Density-matrix conditions for 6-aminofulvene in the Hubbard model

The molecule is C₆H₇N, with the SMILES NC=C1C=CC=C1. Its seven heavy atoms, numbered in that order, have one π orbital each, and the seven bonds are 1–2–…–7 and 3–7. The Hamiltonian is H = −t Σ hᵢⱼ + Σ εᵢnᵢ + U Σ nᵢ↑nᵢ↓, where hᵢⱼ = Σσ (c†ᵢσ cⱼσ + h.c.) hops along a bond. Here t = 1 and U = 3, so energies are in units of t. The site energy εᵢ is −3 on nitrogen 1, and 0 elsewhere.

We bound E₀, the lowest energy of this finite lattice model with eight π electrons and any spin, by minimizing ⟨H⟩ under conditions that every two-electron density matrix obeys. The dual solutions are verified in interval arithmetic.

Bounds are rounded outwards (lower ones down, upper ones up). Gaps, gains and their percentages come from the printed numbers.

The Hückel levels are −3.338, −2.072, −0.903, −0.618, 0.424, 1.618 and 1.889, so eight free electrons close a shell below a gap of 1.042. The best determinant found, which breaks spin symmetry with |n↑ − n↓| up to 0.61, gives E₀ ≤ −6.593 and a Lanczos vector of spin 0 over 1225 determinants gives E₀ ≤ −7.407, a correlation energy of 0.814.

Averaged over spin rotations and the symmetry (4↔7, 5↔6), the one- and two-electron density matrices have 365 distinct entries, which fix ⟨H⟩ and are tied by ⟨Σnᵢ⟩ = 8 and ⟨c†c(Σnᵢ − 8)⟩ = 0. Condition D asks for ⟨A†A⟩ ≥ 0 for every combination A of products cc, which gives blocks of 28 singlet and 21 triplet pairs. Alone, it lets all 28 electron pairs take the ground state of two electrons with the one-body terms divided by 7. That energy is at least −0.7757 for a singlet and −0.7729 for a triplet, so E₀ ≥ 28×(−0.7757) = −21.7196. This puts 4.98 electrons in one orbital.

Q does the same for c†c†, and G for c†c less a constant, with 49 charge and 49 spin operators. T1 and T2 ask for ⟨A†A + AA†⟩ ≥ 0 with A made of ccc or of c†cc, in which three-electron terms cancel; T2 has 343 spin-½ and 147 spin-3/2 operators. Symmetry splits the blocks further.

conditions | largest block | seconds | E₀ ≥ | gap/correlation energy
DQ | 18 | 0.3 | −8.383 | 120%
DG | 29 | 0.6 | −7.674 | 33%
DQG | 29 | 0.7 | −7.562 | 19%
DQG + T1 | 60 | 1.7 | −7.452 | 5.5%
DQG + T2 terms within a bond | 32 | 0.7 | −7.562 | 19%
DQG + T2 terms on any two atoms | 77 | 1.3 | −7.502 | 12%
DQG + T1 + T2 | 185 | 12 | −7.428 | 2.6%

The optima found violate the missing conditions by these lowest eigenvalues, for A with a unit vector of coefficients over distinct products of spin orbitals.

optimum | Q (singlet, triplet) | G (charge, spin) | T1 (spin ½, 3/2) | T2 (spin ½, 3/2)
D | −3.0, −3.0 | −11, −15 | −3.0, −3.0 | −15, −15
DQ | imposed | −0.27, −0.27 | −0.11, −0.059 | −0.37, −0.30
DG | −0.060, −0.013 | imposed | −0.055, −0.018 | −0.066, −0.037
DQG | imposed | imposed | −0.026, −0.016 | −0.041, −0.029
DQG + T1 | imposed | imposed | imposed | −0.0077, −0.0063

A most violated T2 operator at the DQG optimum has 1%, 50% and 49% of its weight on one, two and three atoms. Of the 0.134 that T1 and T2 gain together, T1 alone brings 82% and T2 within bonds 0%. Taking one block out of DQG lowers its unrounded bound by 0.150 for G's spin block, 0.090 for Q's singlets, 0.063 for G's charge block, 0.047 for D's singlets and 0.004 for Q's triplets, and by under 0.001 for D's triplets. Some of the uncertified optimal moments compare with the symmetry-averaged trial state's as follows.

moment | DQ | DQG | all five | trial state
⟨n₁⟩ | 1.802 | 1.834 | 1.836 | 1.839
⟨n₂⟩ | 0.929 | 0.922 | 0.917 | 0.915
⟨n₃⟩ | 1.040 | 1.041 | 1.050 | 1.050
⟨n₄⟩ | 1.060 | 1.054 | 1.056 | 1.055
⟨n₅⟩ | 1.054 | 1.047 | 1.043 | 1.043
⟨n₁↑n₁↓⟩ | 0.803 | 0.836 | 0.838 | 0.841
⟨n₂↑n₂↓⟩ | 0.062 | 0.104 | 0.108 | 0.110
⟨n₃↑n₃↓⟩ | 0.111 | 0.166 | 0.185 | 0.189
⟨n₄↑n₄↓⟩ | 0.122 | 0.150 | 0.164 | 0.166
⟨n₅↑n₅↓⟩ | 0.117 | 0.151 | 0.160 | 0.162
⟨h₁₂⟩ | 0.852 | 0.798 | 0.799 | 0.796
⟨h₂₃⟩ | 1.326 | 1.268 | 1.341 | 1.370
⟨h₃₄⟩ | 0.736 | 0.809 | 0.762 | 0.744
⟨h₄₅⟩ | 1.438 | 1.291 | 1.378 | 1.404
⟨h₅₆⟩ | 0.811 | 0.912 | 0.835 | 0.816
⟨S₁·S₂⟩ | −0.156 | −0.070 | −0.074 | −0.072
⟨S₂·S₃⟩ | −0.612 | −0.325 | −0.347 | −0.356
⟨S₃·S₄⟩ | −0.184 | −0.144 | −0.105 | −0.092
⟨S₄·S₅⟩ | −0.702 | −0.376 | −0.405 | −0.414
natural occupation 3 | 1.882 | 1.836 | 1.849 | 1.860
natural occupation 4 | 1.880 | 1.740 | 1.795 | 1.813
natural occupation 5 | 0.135 | 0.289 | 0.221 | 0.197
natural occupation 6 | 0.118 | 0.130 | 0.125 | 0.122

As the electron number N varies, the first three rungs give these lower bounds.

N | best determinant | trial spin | E₀ ≤ | DQ | DG | DQG | last gap/correlation energy
6 | −8.271 | 1 | −8.820 | −9.653 | −9.151 | −9.041 | 40%
7 | −7.663 | 1/2 | −8.338 | −9.356 | −8.751 | −8.605 | 40%
8 | −6.593 | 0 | −7.407 | −8.383 | −7.674 | −7.562 | 19%
9 | −4.785 | 1/2 | −5.369 | −6.091 | −5.778 | −5.509 | 24%
10 | −1.944 | 0 | −2.511 | −2.943 | −3.069 | −2.557 | 8.1%